Limits on short-range order in an alloy on the quartz net

The infinite quartz net has sites (1,0,0), (0,1,1), (1,1,2), repeated with periods (2,0,0), (0,2,0) and (0,0,3), with metric R² = 2x² + 2xy + 2y² + z². A fraction θ of the sites hold solute atoms (n = 1), and the rest host atoms (n = 0). Each symmetry class of pairs has a mean P = ⟨nᵢnⱼ⟩ and a Warren–Cowley parameter α = (P − θ²)/(θ − θ²).

class | R² | example | pairs per site
1 | 3 | (1,0,0) to (0,1,1) | 2
2 | 6 | (1,0,0) to (1,1,2) | 2
3 | 7 | (−1,0,0) to (0,1,1) | 2

Bound α₃ from both sides, over all arrangements with (θ, α₁, α₂) = (1/2, 0.75, 0.8), (1/5, 0.5, 0.2) or (1/4, −0.2, 0.8).

An inequality that holds in every state of a small cluster can be averaged over all the cluster's symmetry images. That makes it a linear constraint on the moments (θ, P₁, P₂, P₃) in any configuration, periodic or not. Below, a, b, c, … are the values on a cluster's sites, in order, and brackets give the classes of their pairs. Coexisting domains of periodic structures attain any weighted mean of their moments.

For (1/2, 0.75, 0.8), P = (1 + α)/4.
Trivially P₁ ≥ 0, so α₁ ≥ −1. Let I be solute atoms only where z ≡ 0 mod 2 (6-site cell, space group P6₄22), with moments (1/2, 0, 1/2, 0). Pure I attains it.
On the pair a (1,0,0), b (0,1,1) [in class 1], L₁ = ⟨a(1−b)⟩ = θ − P₁ ≥ 0.
P₁ = θ − L₁ ≤ 1/2, so α₁ ≤ 1. Let II be the pure host, with moments (0, 0, 0, 0). Let III be the pure solute, with moments (1, 1, 1, 1). The mixture (1/2) II + (1/2) III attains it.

Now fix α₁ = 0.75, so that P₁ = 7/16.
On the right triangle a (1,0,0), b (0,1,1), c (1,1,2) [ab, bc in class 1; ac in 2], the integer N = a−b+c has ⟨N⟩ = θ and ⟨N²⟩ = 3θ − 4P₁ + 2P₂, so N(N−1) ≥ 0 gives L₂ = θ − 2P₁ + P₂ ≥ 0.
P₂ = 2P₁ + L₂ − θ ≥ 3/8, so α₂ ≥ 1/2. Let IV be solute atoms only where z ≡ 0, 1 mod 4 (12-site cell, space group P6₂22), with moments (1/2, 1/4, 0, 1/4). The mixture (3/8) II + (1/4) IV + (3/8) III attains it.
On (1,0,0), (1,1,2) [in class 2], L₃ = ⟨b(1−a)⟩ = θ − P₂ ≥ 0.
P₂ = θ − L₃ ≤ 1/2, so α₂ ≤ 1. The mixture (7/16) II + (1/8) I + (7/16) III attains it.

Now fix α₂ = 0.8, so that P₁ = 7/16 and P₂ = 9/20.
On (1,0,0), (0,1,1), (1,−1,2) [ab in 1; ac in 2; bc in 3], (b+c−a)(b+c−a−1) ≥ 0 gives L₄ = θ − P₁ − P₂ + P₃ ≥ 0.
P₃ = P₁ + P₂ + L₄ − θ ≥ 31/80, so α₃ ≥ 11/20. Let V be solute atoms only where 2x − 2y + 3z ≡ 0, 1, 2 mod 6 (18-site cell, space group P6₄22), with moments (1/2, 1/3, 1/6, 0). The mixture (31/80) II + (3/40) I + (3/20) V + (31/80) III attains it.
On the sites of L₄, (a+b−c)(a+b−c−1) ≥ 0 gives L₅ = θ + P₁ − P₂ − P₃ ≥ 0.
P₃ = θ + P₁ − P₂ − L₅ ≤ 39/80, so α₃ ≤ 19/20. Let VI be solute atoms only where x − y ≡ 0 mod 3 (9-site cell, space group P6₂22), with moments (1/3, 0, 0, 1/3). The mixture (31/80) II + (3/20) VI + (1/40) I + (7/16) III attains it. These bounds on α₃ span 20% of a lone pair's range, −1 to 1. They rule out α₃ = 0.

For (1/5, 0.5, 0.2), P = (1 + 4α)/25, so P₁ = 3/25 and P₂ = 9/125.
Trivially P₃ ≥ 0, so α₃ ≥ −1/4. Let VII be solute atoms only where y ≡ 0 mod 2 (3-site cell, space group C222), with moments (1/3, 0, 0, 0). The mixture (74/125) II + (3/125) VII + (3/125) I + (9/25) V attains it.
On the sites of L₄, (a−b+c)(a−b+c−1) ≥ 0 gives L₆ = θ − P₁ + P₂ − P₃ ≥ 0.
P₃ = θ − P₁ + P₂ − L₆ ≤ 19/125, so α₃ ≤ 7/10. The mixture (16/25) II + (12/125) VI + (24/125) IV + (9/125) III attains it. These bounds on α₃ span 76% of a lone pair's range, −1/4 to 1.

For (1/4, −0.2, 0.8), P = (1 + 3α)/16, so P₁ = 1/40 and P₂ = 17/80.
Trivially P₃ ≥ 0, so α₃ ≥ −1/3. The mixture (39/80) II + (3/80) VII + (2/5) I + (3/40) V attains it.
P₃ = θ + P₁ − P₂ − L₅ ≤ 1/16, so α₃ ≤ 0. The mixture (39/80) II + (9/80) VI + (3/8) I + (1/40) III attains it. These bounds on α₃ span 25% of a lone pair's range, −1/3 to 1.

The searches whose results were kept took under 0.01 s, with candidate clusters and inequalities already listed.